A local average in the lattice gas with at most two particles to a bond on the edge-decorated diamond lattice

The infinite edge-decorated diamond lattice has sites A to F in each cell (x,y,z). The bonds are A–B, A–F(0,0,−1), B–C, B–D, B–E(−1,0,0), C–F(0,−1,0), D–F, E–F and their translates, where a bare letter means cell 0. Each site holds n = 0 to 2 particles, and cᵢⱼ is 1 if nᵢ + nⱼ > 2 and otherwise 0. The Boltzmann weight has a factor (1 − cᵢⱼ) for each bond. Bound ⟨nᵢ⟩ on site A, averaged over the lattice's symmetries, in any periodic Gibbs state.

Bounds are rounded outwards (lower ones down, upper ones up), and the gaps between them come from the printed numbers.

Averaging over lattice symmetries keeps a state Gibbs. In a Gibbs state any finite set of free sites has Boltzmann probabilities given its boundary (the Dobrushin–Lanford–Ruelle equations), but the boundary's distribution is unknown. So any quantity's average lies between its least and greatest conditional mean, and terms that average to zero by symmetry may be added to it first. The tables give these conditional means, with one boundary state for each distinct row of means, and in each ⟨X⟩ is the wanted average. Boundary states that break an exclusion, or leave the free sites no allowed state, cannot occur and are left out.

Let site 0 = A be free, with the boundary 1 = B, 2 = F(0,0,−1). Take X = n₀.
boundary | odds 0:1:2 | X
00 | 1:1:1 | 1
01 | 1:1:0 | 1/2
02 | 1:0:0 | 0
X is least at 02, so ⟨X⟩ ≥ 0. X is greatest at 00, so ⟨X⟩ ≤ 1.

Let sites 0 = A and 1 = B be free, with the boundary 2 = F(0,0,−1), 3 = C, 4 = D, 5 = E(−1,0,0). Take X = n₀, Y = n₁, V = n₂ and W = (n₃ + n₄ + n₅)/3. By symmetry ⟨Y⟩ = ⟨V⟩ and ⟨X⟩ = ⟨W⟩.
boundary | odds 00:01:02:10:11:20 | X | Y | V | W | X − (7/12)(Y − V) + (1/3)(X − W) | X + (1/2)(Y − V)
0000 | 1:1:1:1:1:1 | 2/3 | 2/3 | 0 | 0 | 1/2 | 1
0001 | 1:1:0:1:1:1 | 4/5 | 2/5 | 0 | 1/3 | 0.722 | 1
0002 | 1:0:0:1:0:1 | 1 | 0 | 0 | 2/3 | 1.111 | 1
0011 | 1:1:0:1:1:1 | 4/5 | 2/5 | 0 | 2/3 | 0.611 | 1
0012 | 1:0:0:1:0:1 | 1 | 0 | 0 | 1 | 1.000 | 1
0022 | 1:0:0:1:0:1 | 1 | 0 | 0 | 4/3 | 0.889 | 1
0111 | 1:1:0:1:1:1 | 4/5 | 2/5 | 0 | 1 | 1/2 | 1
0122 | 1:0:0:1:0:1 | 1 | 0 | 0 | 5/3 | 0.778 | 1
0222 | 1:0:0:1:0:1 | 1 | 0 | 0 | 2 | 0.667 | 1
1000 | 1:1:1:1:1:0 | 2/5 | 4/5 | 1 | 0 | 0.650 | 0.300
1001 | 1:1:0:1:1:0 | 1/2 | 1/2 | 1 | 1/3 | 0.847 | 0.250
1002 | 1:0:0:1:0:0 | 1/2 | 0 | 1 | 2/3 | 1.028 | 0
1011 | 1:1:0:1:1:0 | 1/2 | 1/2 | 1 | 2/3 | 0.736 | 0.250
1012 | 1:0:0:1:0:0 | 1/2 | 0 | 1 | 1 | 0.917 | 0
1022 | 1:0:0:1:0:0 | 1/2 | 0 | 1 | 4/3 | 0.806 | 0
1111 | 1:1:0:1:1:0 | 1/2 | 1/2 | 1 | 1 | 0.625 | 0.250
1122 | 1:0:0:1:0:0 | 1/2 | 0 | 1 | 5/3 | 0.694 | 0
1222 | 1:0:0:1:0:0 | 1/2 | 0 | 1 | 2 | 0.583 | 0
2000 | 1:1:1:0:0:0 | 0 | 1 | 2 | 0 | 0.583 | −0.500
2001 | 1:1:0:0:0:0 | 0 | 1/2 | 2 | 1/3 | 0.764 | −0.750
2002 | 1:0:0:0:0:0 | 0 | 0 | 2 | 2/3 | 0.944 | −1.000
2011 | 1:1:0:0:0:0 | 0 | 1/2 | 2 | 2/3 | 0.653 | −0.750
2012 | 1:0:0:0:0:0 | 0 | 0 | 2 | 1 | 0.833 | −1.000
2022 | 1:0:0:0:0:0 | 0 | 0 | 2 | 4/3 | 0.722 | −1.000
2111 | 1:1:0:0:0:0 | 0 | 1/2 | 2 | 1 | 0.542 | −0.750
2122 | 1:0:0:0:0:0 | 0 | 0 | 2 | 5/3 | 0.611 | −1.000
2222 | 1:0:0:0:0:0 | 0 | 0 | 2 | 2 | 1/2 | −1.000
X − (7/12)(Y − V) + (1/3)(X − W) is least at 0000, 0111 and 2222, so ⟨X⟩ ≥ 1/2. X + (1/2)(Y − V) is greatest at 0000, 0001 and seven other rows, so ⟨X⟩ ≤ 1.

Let sites 0 = F(0,0,−1), 1 = A and 2 = B be free, with the boundary 3 = C(0,1,−1), 4 = D(0,0,−1), 5 = E(0,0,−1), 6 = C, 7 = D, 8 = E(−1,0,0). Take X = n₁ and Y = (n₃ + n₄ + n₅ + n₆ + n₇ + n₈)/6. By symmetry ⟨X⟩ = ⟨Y⟩.
boundary | X | Y | X + (6/19)(X − Y)
000000 | 3/7 | 0 | 0.564
000001 | 6/11 | 1/6 | 0.665
000002 | 2/3 | 1/3 | 0.772
000011 | 6/11 | 1/3 | 0.612
000012 | 2/3 | 1/2 | 0.719
000022 | 2/3 | 2/3 | 0.667
000111 | 6/11 | 1/2 | 117/209
000122 | 2/3 | 5/6 | 0.614
000222 | 2/3 | 1 | 0.561
001002 | 4/5 | 1/2 | 0.895
001012 | 4/5 | 2/3 | 0.842
001022 | 4/5 | 5/6 | 0.789
001122 | 4/5 | 1 | 0.737
001222 | 4/5 | 7/6 | 0.684
002002 | 1 | 2/3 | 1.105
002012 | 1 | 5/6 | 1.053
002022 | 1 | 1 | 1.000
002122 | 1 | 7/6 | 0.947
002222 | 1 | 4/3 | 0.895
011222 | 4/5 | 4/3 | 0.632
012222 | 1 | 3/2 | 0.842
022222 | 1 | 5/3 | 0.789
111222 | 4/5 | 3/2 | 0.579
122222 | 1 | 11/6 | 0.737
222222 | 1 | 2 | 0.684
X + (6/19)(X − Y) is least at 000111, so ⟨X⟩ ≥ 117/209. X is greatest at 002002, 002012 and seven other rows, so ⟨X⟩ ≤ 1.

Using every such identity gives a linear program for the boundary states' probabilities. Each row below adds one set of free sites, which replaces any that it contains. Gaps are relative to |⟨nᵢ⟩|, which is 0.778 at the last row's midpoint.
region added | unknowns | ⟨nᵢ⟩ ≥ | ⟨nᵢ⟩ ≤ | gap | time
each single site | 21 | 0.249 | 1.000 | 97% | 0.01 s
A, B | 30 | 0.760 | 0.790 | 3.9% | <0.01 s
A, B, C | 36 | 0.773 | 0.785 | 1.5% | 0.01 s
F(0,0,−1), A, B | 128 | 0.773 | 0.785 | 1.5% | 0.03 s
A, B, C, D | 122 | 0.7769 | 0.7849 | 1.0% | 0.04 s
E(−1,0,0), A, B, C, D | 107 | 0.7769 | 0.7849 | 1.0% | 0.03 s
E(−1,0,0), F(−1,0,0), A, B, C, D | 165 | 0.7774 | 0.7785 | 0.14% | 0.3 s
D(0,0,−1), F(0,0,−1), A(0,1,−1), B(0,1,−1), C(0,1,−1), D(0,1,−1), A | 381 | 0.77769 | 0.77846 | 0.099% | 3 s

In row 6, the range is [0.4285, 1.0001] from one region and its own symmetries alone, [0.7745, 0.7868] with identities between single sites and [0.7769, 0.7849] with those between pairs. With an added weight w^(nᵢ) for each site, row 6 gives [0.6516, 0.6594] at w = 4/5, [0.6993, 0.7072] at w = 7/8, [0.8616, 0.8691] at w = 8/7 and [0.9209, 0.9290] at w = 5/4.